CH⁶⁺ at a bond length of 2.5, 4dσ state: a lower bound for an excited state, by cutting at its nodes

An electron moves around two fixed nuclei on the z axis: A, of charge 6, at z = −1.25, and B, of charge 1, at z = 1.25. Its distances are a from A and b from B. In atomic units, without the constant Coulomb energy between A and B,
  H = −∇²/2 + V, with V = −6/a − 1/b.
Use the prolate spheroidal coordinates λ = 2(a + b)/5 and μ = 2(a − b)/5, and let p = λ² − μ², so that λ ≥ 1, −1 ≤ μ ≤ 1 and V = 4μ/p − 28λ/(5p). The eigenfunctions with angular momentum 0 about the axis can be taken to be a function of λ times a function of μ. E is the energy of the one with one node in λ and two nodes in μ, named here by its united-atom limit. Numerically, E ≈ −1.54918 (computed). The task is to prove E ≥ −1.553 without a basis set.

On functions of λ and μ, 3.125p(H + 1.553) acts as the sum of
  L = −(λ² − 1)∂²/∂λ² − 2λ∂/∂λ + 4.853125λ² − 17.5λ and
  M = −(1 − μ²)∂²/∂μ² + 2μ∂/∂μ + 12.5μ − 4.853125μ².
Let F be L's eigenvalue with one node, and G be M's with two nodes. If −1.553 is replaced by a higher energy, F + G falls, because p > 0, and it vanishes at E. So the claim is that F + G ≥ 0. Numerically F ≈ −6.3575 and G ≈ 6.3964, so the two lower bounds can afford to lose 0.0389 between them.

To bound an eigenvalue with n nodes, cut the range at any n points. Vanishing there is n conditions, so by the min–max principle the eigenvalue is at least the lowest of the pieces' own lowest eigenvalues, for functions that vanish at the cuts. Nothing is lost if the cuts are at the true nodes. By Barta's inequality, a piece's lowest eigenvalue is at least the infimum of w = Lφ/φ, or Mφ/φ, for any smooth φ that is positive inside it. Take φ to be exp(−S) times a factor that vanishes at the cuts, with separate coefficients in S on each piece. Each round works on one variable, and first tries moving its cuts, if any are free to move. If there are none, or that wins back too little of the loss, it adds a term instead. The terms to try are drawn at random from a short list, with some constants sized from the computed mean of λ on its outermost piece. They are judged by the total over the pieces, since moving the cuts can share out a gain. Optimized values are only computed. The losses come from the printed numbers, as does the final percentage, which is rounded up.

A hydrogen-like 4d orbital with this energy has its radial node at r ≈ 1.70. At that distance from the axis in the midplane, λ = √(1 + 0.64r²), so first cut at λ = 1.7.
On 1 ≤ λ ≤ 1.7, with φ = (1.7 − λ) exp(−αλ),
  w = −α²(λ² − 1) + (2α − 17.5)λ + 4.853125λ² − 2α(λ² − 1)/(1.7 − λ) + 2λ/(1.7 − λ).
The best choice is α ≈ 0.626, for which inf w ≈ −8.98.
On λ ≥ 1.7, with φ = (λ − 1.7) exp(−αλ),
  w = −α²(λ² − 1) + (2α − 17.5)λ + 4.853125λ² + 2α(λ² − 1)/(λ − 1.7) − 2λ/(λ − 1.7).
The best choice is α ≈ 1.49, for which inf w ≈ −4.45.

First cut μ at the nodes of the united atom's spherical harmonic, μ = −0.58 and 0.58. With only μ in S, some piece has no bound (computed), so include μ² too.
On −1 ≤ μ ≤ −0.58, with φ = (−0.58 − μ) exp(−αμ − βμ²),
  w = 2β(1 − μ²) + (12.5 − 2α)μ − (4β + 4.853125)μ² − 2α(1 − μ²)/(−0.58 − μ) − 2μ/(−0.58 − μ) − 4βμ(1 − μ²)/(−0.58 − μ) − (1 − μ²)(α + 2βμ)².
The best choice is α ≈ −0.186 and β ≈ −0.913, for which inf w ≈ −9.4.
On −0.58 ≤ μ ≤ 0.58, with φ = (0.58 + μ)(0.58 − μ) exp(−αμ − βμ²),
  w = 2β(1 − μ²) + (12.5 − 2α)μ − (4β + 4.853125)μ² − (6μ² − 2)/((0.58 + μ)(0.58 − μ)) − 4αμ(1 − μ²)/((0.58 + μ)(0.58 − μ)) − 8βμ²(1 − μ²)/((0.58 + μ)(0.58 − μ)) − (1 − μ²)(α + 2βμ)².
The best choice is α ≈ 0.565 and β ≈ −0.498, for which inf w ≈ 4.0.
On 0.58 ≤ μ ≤ 1, with φ = (μ − 0.58) exp(−αμ − βμ²),
  w = 2β(1 − μ²) + (12.5 − 2α)μ − (4β + 4.853125)μ² + 2α(1 − μ²)/(μ − 0.58) + 2μ/(μ − 0.58) + 4βμ(1 − μ²)/(μ − 0.58) − (1 − μ²)(α + 2βμ)².
The best choice is α ≈ −1.10 and β ≈ 0.325, for which inf w ≈ 13.3.

Round 1. The bounds lose 2.6 on F and 16 on G, so work on G. The lowest piece is −1 ≤ μ ≤ −0.58. A piece's level rises as it shrinks, so adjust the cuts numerically, towards equal bounds. Rounded, the new cuts are at μ = −0.8784 and −0.3021, and inf w on the pieces is 6.183, 6.185 and 6.185.

Round 2. The bounds lose 2.6 on F and 0.21 on G, so work on F. The lowest piece is 1 ≤ λ ≤ 1.7. A piece's level rises as it shrinks, so adjust the cut numerically, towards equal bounds. Rounded, the new cut is at λ = 1.5, and inf w on the pieces is −6.99 and −7.00.

Round 3. The bounds lose 0.64 on F and 0.21 on G, so work on F. An attempt to move the cut gains little. The piece whose bound is furthest below its own computed level is λ ≥ 1.5, where the best S is about 1.53λ, for which w is −4.66, −6.99, −1.68 and 39.42 at λ = 1.8, 2.4, 3.8 and 6.6. Try another term in S:
  term | inf w on each piece
  ln(3 + λ) | −6.82, −6.40
  λ³ | −6.86, −7.00
  1/(3 + λ) | −6.82, −5.99
  1/(1 + λ) | −6.81, −5.93
On the unbounded piece, λ² or λ³ would send w to −∞, so neither is ever used there, and the last entry in such a row is just the old bound.
Keep 1/(1 + λ), which has the highest total, so that S = αλ + β/(1 + λ).

Round 4. The bounds lose 0.45 on F and 0.21 on G, so work on F. The lowest piece is 1 ≤ λ ≤ 1.5. A piece's level rises as it shrinks, so adjust the cut numerically, towards equal bounds. Rounded, the new cut is at λ = 1.472, and inf w on the pieces is −6.429 and −6.421.

Round 5. The bounds lose 0.072 on F and 0.21 on G, so work on G. An attempt to move the cuts gains little. The piece whose bound is furthest below its own computed level is −0.3021 ≤ μ ≤ 1, where the best S is about 1.159μ + 0.17μ², for which w is 13.52, 6.67, 6.23, 6.41 and 6.30 at μ = −0.2, 0, 0.3, 0.6 and 0.9. Try another term in S:
  term | inf w on each piece
  μ⁴ | 6.192, 6.193, 6.342
  1/(2 + μ) | 6.192, 6.192, 6.444
  ln(2 − μ) | 6.192, 6.195, 6.353
  μ³ | 6.192, 6.195, 6.400
Keep 1/(2 + μ), which has the highest total, so that S = αμ + βμ² + γ/(2 + μ).

Round 6. The bounds lose 0.072 on F and 0.20 on G, so work on G. The lowest piece is −1 ≤ μ ≤ −0.8784. A piece's level rises as it shrinks, so adjust the cuts numerically, towards equal bounds. Rounded, the new cuts are at μ = −0.87941 and −0.30981, and inf w on the pieces is 6.3863, 6.3866 and 6.3866.

Round 7. The bounds lose 0.072 on F and 0.010 on G, so work on F. An attempt to move the cut gains little. The piece whose bound is furthest below its own computed level is λ ≥ 1.472, where the best S is about 1.8769λ + 3.76/(1 + λ), for which w is −6.213, −6.242, −6.402, −5.431 and 8.338 at λ = 1.5, 1.8, 2.4, 3.8 and 6.6. Try another term in S:
  term | inf w on each piece
  1/λ | −6.426, −6.311
  ln(1 + λ) | −6.425, −6.292
  λ² | −6.426, −6.421
  ln(3 + λ) | −6.425, −6.299
Keep ln(1 + λ), which has the highest total, so that S = αλ + β/(1 + λ) + γ ln(1 + λ).

Round 8. The bounds lose 0.068 on F and 0.010 on G, so work on F. The lowest piece is 1 ≤ λ ≤ 1.472. A piece's level rises as it shrinks, so adjust the cut numerically, towards equal bounds. Rounded, the new cut is at λ = 1.46733, and inf w on the pieces is −6.3580 and −6.3581.

The bounds are now about −6.3581 and 6.3863, whose sum is safely positive. So it is enough to prove F ≥ −6.37 and G ≥ 6.37. On each piece, try subsets of the terms, and keep the fewest that leave room for rounding. Round their coefficients one at a time, optimizing the rest again. With these rounded coefficients, each piece's inequality is one for a polynomial on an interval, and is proved by Bernstein subdivision:
  1 ≤ λ ≤ 1.46733: φ = (1.46733 − λ) exp(−S) with S = 1.75λ + 3/(1 + λ) gives w ≥ −6.37
  λ ≥ 1.46733: φ = (λ − 1.46733) exp(−S) with S = 2.183λ + 1.1/(1 + λ) − 1.8 ln(1 + λ) gives w ≥ −6.37
  −1 ≤ μ ≤ −0.87941: φ = (−0.87941 − μ) exp(−S) with S = 5.77μ + 1.1μ² gives w ≥ 6.37
  −0.87941 ≤ μ ≤ −0.30981: φ = (0.87941 + μ)(−0.30981 − μ) exp(−S) with S = 2.082μ − 0.025μ² gives w ≥ 6.37
  −0.30981 ≤ μ ≤ 1: φ = (0.30981 + μ) exp(−S) with S = 2.53μ − 0.22μ² + 6.3/(2 + μ) gives w ≥ 6.37
Hence F + G ≥ 0, and E ≥ −1.553, which is within 0.25% of the computed E.